Blume–Capel model on the hcp lattice, with J₁, J₁′, J₃, J₄, h and D

The infinite hcp lattice consists of the integer points (x, y, z) with x − y ≡ 0 mod 3 for even z and x − y ≡ 1 mod 3 for odd z, with metric R² = x² + xy + y² + 2z². Each site has a spin S = 0 or ±1, and H = Σ J SᵢSⱼ + Σ D Sᵢ² − Σ h Sᵢ, counting each pair once, with couplings labelled by symmetry class.

class | R² | example | pairs per site
1 | 3 | (0,0,0) to (1,1,0), Δz = 0 | 3
1′ | 3 | (0,0,0) to (1,0,1), Δz = ±1 | 3
3 | 8 | (0,0,0) to (0,0,2) | 1
4 | 9 | (0,0,0) to (2,1,1), Δz = ±1 | 6

Bound the ground-state energy per site, E₀, for (J₁, J₁′, J₃, J₄, h, D) = (−10, 3, 3, 1, 21, 1), (6, −2, −3, 1, 32, 16) and (20, 17, 5, −13, 134, 65).

With spatial averages M = ⟨S⟩, Q = ⟨S²⟩ and C = ⟨SᵢSⱼ⟩, the energy per site is E = 3J₁C₁ + 3J₁′C₁′ + J₃C₃ + 6J₄C₄ − hM + DQ. An inequality that holds in every state of a small cluster can be averaged over all the cluster's symmetry images. That makes it a linear constraint on these moments in any configuration, periodic or not. Below, a, b, c, … are the values on a cluster's sites, in order, and brackets give the classes of their pairs. Each step adds a constraint that the last optimum violates, and minimizes E again. The steps were picked from a wider search, with the final certificate known.

For (−10, 3, 3, 1, 21, 1), E = −21M + Q − 30C₁ + 9C₁′ + 3C₃ + 6C₄. Term by term, E ≥ −69 at the moments (M, Q, C₁, C₁′, C₃, C₄) = (1, 0, 1, −1, −1, −1).
On the site a (0,0,0), the integer N = a has ⟨N⟩ = M and ⟨N²⟩ = Q, so N(N−1) ≥ 0 gives L₁ = −M + Q ≥ 0. It was −1 at the last optimum; now linear programming gives E ≥ −68 at (1, 1, 1, −1, −1, −1).
On (0,0,0), (1,0,1) [in class 1′], −a − b + ab ≥ −1 in all 3² states, so L₂ = 1 − 2M + C₁′ ≥ 0. It was −2; now E ≥ −50 at (1, 1, 1, 1, −1, −1).
On (0,0,0), (2,1,1) [in class 4], −a − b + ab ≥ −1 in all 3² states, so L₃ = 1 − 2M + C₄ ≥ 0. It was −2; now E ≥ −48 at (0, 0, 1, −1, −1, −1).
On (0,0,0), (1,1,0) [in class 1], (b−a)(b−a−1) ≥ 0 gives L₄ = Q − C₁ ≥ 0. It was −1; now E ≥ −47 at (0, 1, 1, −1, −1, −1).
On the triangle a (0,0,0), b (1,0,1), c (0,0,2) [ab, bc in class 1′; ac in 3], ab + ac + bc ≥ −1 in all 3³ states, so L₅ = 1 + 2C₁′ + C₃ ≥ 0. It was −2; now E ≥ −85/2 at (1/2, 1, 1, 0, −1, 0).
On (0,0,0), (0,0,2) [in class 3], −a − b + ab ≥ −1 in all 3² states, so L₆ = 1 − 2M + C₃ ≥ 0. It was −1; now E ≥ −42 at (1/3, 1, 1, −1/3, −1/3, −1/3).
The certificate is E + 42 = 4L₂ + 6L₃ + L₄ + (5/2)L₅ + (1/2)L₆ + 29(1 − C₁), in which no term is negative. From above, a search of periodic cells suggests S = −1 where z ≡ 0 mod 3; otherwise S = +1 (6-site cell). Per cell SᵢSⱼ sums to 18 over 18, −6 over 18, −2 over 6 and −12 over 36 pairs, which matches the optimum, so E₀ = −42.
Relative to the ordering energy (a uniformly random configuration’s energy minus this one’s), 2/3 + 42 = 128/3, the gap went 63%, 61%, 19%, 14%, 12%, 1.2%, 0, and dropping one constraint reopens it to 19% (L₂), 9.4% (L₃), 1.6% (L₄), 12% (L₅) or 1.2% (L₆). For general couplings the multipliers are (3J₁′ − 2J₃ − 12J₄ + h)/3 on L₂, 6J₄ on L₃, D on L₄, (6J₁′ + 2J₃ + 12J₄ − h)/6 on L₅, (4J₃ + h − 6J₁′ − 12J₄)/6 on L₆ and −3J₁ − D on (1 − C₁). Varying h alone, the proof holds for 18 ≤ h ≤ 36. Below 18 the structure is beaten by S = −1 where z ≡ 0 mod 2; otherwise S = +1 (2-site cell), with moments (0, 1, 1, −1, 1, −1). Above 36 it is beaten by S = +1 everywhere, with moments (1, 1, 1, 1, 1, 1).

For (6, −2, −3, 1, 32, 16), E = −32M + 16Q + 18C₁ − 6C₁′ − 3C₃ + 6C₄. With L₁ to L₆, E ≥ −37 at (1, 1, −1, 1, 1, 1).
On the sites of L₄, (a+b)(a+b−1) ≥ 0 gives L₇ = −M + Q + C₁ ≥ 0. It was −1; now E ≥ −19 at (1, 1, 0, 1, 1, 1).
On the sites of L₄, (a+b−1)(a+b−2) ≥ 0 gives L₈ = 1 − 3M + Q + C₁ ≥ 0. It was −1; now E ≥ −18 at (1/2, 1, −1/2, 1, 1, 0).
On (0,0,0), (1,1,0), (−1,2,0) [all pairs in class 1], (a+b+c−1)(a+b+c−2) ≥ 0 gives L₉ = 2 − 9M + 3Q + 6C₁ ≥ 0. It was −5/2; now E ≥ −49/3 at (1/3, 1/3, 0, 1, 1, −1/3).
On the sites of L₃, (a+b)(a+b−1) ≥ 0 gives L₁₀ = −M + Q + C₄ ≥ 0. It was −1/3; now E ≥ −43/3 at (1/3, 1/3, 0, 1, 1, 0).
On the sites of L₆, (a−b)(a−b−1) ≥ 0 gives L₁₁ = Q − C₃ ≥ 0. It was −2/3; now E ≥ −14 at (0, 1, −5/6, 1, 1, −1).
On (0,0,0), (−1,2,0), (2,1,1) [ab in 1; ac, bc in 4], (a+b+c−1)(a+b+c−2) ≥ 0 gives L₁₂ = 2 − 9M + 3Q + 2C₁ + 4C₄ ≥ 0. It was −2/3; now E ≥ −83/6 at (−1/6, 5/6, −1, 1, 5/6, −1).
On the regular tetrahedron a (2,−1,0), b (0,0,0), c (1,1,0), d (1,0,1) [ab, ac, bc in 1; ad, bd, cd in 1′], N = a+b+c−d has ⟨N⟩ = 2M and ⟨N²⟩ = 4Q + 6C₁ − 6C₁′, so (N−1)(N−2) ≥ 0 gives L₁₃ = 1 − 3M + 2Q + 3C₁ − 3C₁′ ≥ 0. It was −17/6; now E ≥ −49/6 at (−1/6, 5/6, −1, 1/18, 5/6, −1).
On the sites of L₁₃, N = a+b+c−d has ⟨N⟩ = 2M and ⟨N²⟩ = 4Q + 6C₁ − 6C₁′, so N(N−1) ≥ 0 gives L₁₄ = −M + 2Q + 3C₁ − 3C₁′ ≥ 0. It was −4/3; now E ≥ −15/2 at (1/2, 1/2, 1/6, 1/3, 1/2, 1/6).
The certificate is E + 15/2 = (3/2)L₉ + 3L₁₁ + (3/2)L₁₂ + (3/2)L₁₃ + (1/2)L₁₄. Take S = +1 where y ≡ 0, 1 mod 4; otherwise S = 0 (8-site cell). Per cell SᵢSⱼ sums to 4 over 24, 8 over 24, 4 over 8 and 8 over 48 pairs, which matches the optimum, so E₀ = −15/2.
Relative to the ordering energy, 32/3 + 15/2 = 109/6, the gap went 162%, 63%, 58%, 49%, 38%, 36%, 35%, 3.7%, 0, and dropping one constraint reopens it to 21% (L₉), 8.3% (L₁₁), 5.5% (L₁₂), 2.8% (L₁₃) or 3.7% (L₁₄). The simpler choice of S = +1 where x + y ≡ 0 mod 2; otherwise S = 0 (4-site cell) has moments (1/2, 1/2, 1/6, 1/6, 1/2, 1/6), so the certificate's nonzero terms are L₁₃ = 1/2 and L₁₄ = 1/2, and it lies (3/2)·(1/2) + (1/2)·(1/2) = 1 above the lower bound.

For (20, 17, 5, −13, 134, 65), E = −134M + 65Q + 60C₁ + 51C₁′ + 5C₃ − 78C₄. With L₁ to L₁₄, E ≥ −607/5 at (1/5, 1/5, 0, −3/5, 1/5, 1).
On the sites of L₁₂, (a+b−c)(a+b−c−1) ≥ 0 gives L₁₅ = −M + 3Q + 2C₁ − 4C₄ ≥ 0. It was −18/5; now E ≥ −172/3 at (1/3, 1, −1/3, −1/3, −1/3, 1/2).
On the sites of L₁₃, N = a+b+c+d has ⟨N⟩ = 4M and ⟨N²⟩ = 4Q + 6C₁ + 6C₁′, so (N−2)(N−3) ≥ 0 gives L₁₆ = 3 − 10M + 2Q + 3C₁ + 3C₁′ ≥ 0. It was −1/3; now E ≥ −55 at (1/3, 1, −2/9, −1/3, −1/3, 5/9).
On the tetrahedron a (1,0,−1), b (2,2,0), c (0,3,0), d (1,0,1), add these lines, whose means follow the arrows:
  a + d − 2(b + c) → −2M
  3(b² + c²) + a² + d² → 8Q
  7bc → 7C₁
  2ad → 2C₃
  −4(ab + ac + bd + cd) → −16C₄
Over 3⁴ states the least sum is −1, so L₁₇ = 1 − 2M + 8Q + 7C₁ + 2C₃ − 16C₄ ≥ 0. It was −25/9; now E ≥ −625/12 at (1/18, 7/9, −4/9, −8/9, 7/9, 25/72).
On the triangular bipyramid a (1,0,−1), b (2,−1,0), c (0,0,0), d (1,1,0), e (1,0,1) [bc, bd, cd in 1; ab, ac, ad, be, ce, de in 1′; ae in 3], N = a+b+c+d+e has ⟨N⟩ = 5M and ⟨N²⟩ = 5Q + 6C₁ + 12C₁′ + 2C₃, so (N−2)(N−3) ≥ 0 gives L₁₈ = 6 − 25M + 5Q + 6C₁ + 12C₁′ + 2C₃ ≥ 0. It was −59/18; now E ≥ −373/8 at (3/7, 1, −2/21, −1/7, 1, 199/336).
On a (2,−1,0), b (−2,1,0), c (0,3,0), d (1,0,1), e (−1,1,1), f (0,2,1), add:
  −(a + b + c) − 2(d + e + f) → −9M
  2(d² + e² + f²) + a² + b² + c² → 9Q
  2(de + df + ef) → 6C₁
  2(ad + be + cf) → 6C₁′
  −3(ae + af + bd + bf + cd + ce) → −18C₄
Over 3⁶ states the least sum is −6, so L₁₉ = 2 − 3M + 3Q + 2C₁ + 2C₁′ − 6C₄ ≥ 0. It was −53/168; now E ≥ −1396/31 at (35/62, 49/62, 7/31, 4/31, 39/62, 35/62).
On a cluster of 5 sites, optimized weights (not listed), checked on all 3⁵ states, give L₂₀ = 24 − 73M + 11Q + 18C₁ + 24C₁′ + 2C₃ ≥ 0. It was −3/31; now E ≥ −4993/111 at (61/111, 89/111, 7/37, 4/37, 24/37, 62/111).
The certificate is E + 4993/111 = (485/74)L₁₅ + (445/111)L₁₆ + (31/37)L₁₇ + (761/666)L₁₈ + (710/111)L₁₉ + (173/333)L₂₀. Take S = 0 where x − y ≡ 0, 4 mod 9; otherwise S = +1 (6-site cell). Per cell SᵢSⱼ sums to 8 over 18, 6 over 18, 4 over 6 and 20 over 36 pairs, and the moments are (2/3, 2/3, 4/9, 1/3, 2/3, 5/9), so −4993/111 ≤ E₀ ≤ −127/3. The gap, (31/37)·(5/9) + (761/666)·(2/3) + (710/111)·(2/9) = 98/37, comes from L₁₇ = 5/9, L₁₈ = 2/3 and L₁₉ = 2/9. The search did not close it.
Relative to the ordering energy, 130/3 + 127/3 = 257/3, the gap went 92%, 18%, 15%, 11%, 5.0%, 3.2%, 3.1%, and dropping one constraint widens it to 4.2% (L₁₅), 3.6% (L₁₆), 4.0% (L₁₇), 7.9% (L₁₈), 5.0% (L₁₉) or 3.2% (L₂₀). The simpler choice of S = +1 everywhere has moments (1, 1, 1, 1, 1, 1), so the certificate's nonzero terms are L₁₆ = 1, L₁₈ = 6 and L₂₀ = 6, and it lies (445/111)·1 + (761/666)·6 + (173/333)·6 = 1552/111 above the lower bound.

The searches whose results were kept took 0.8 s.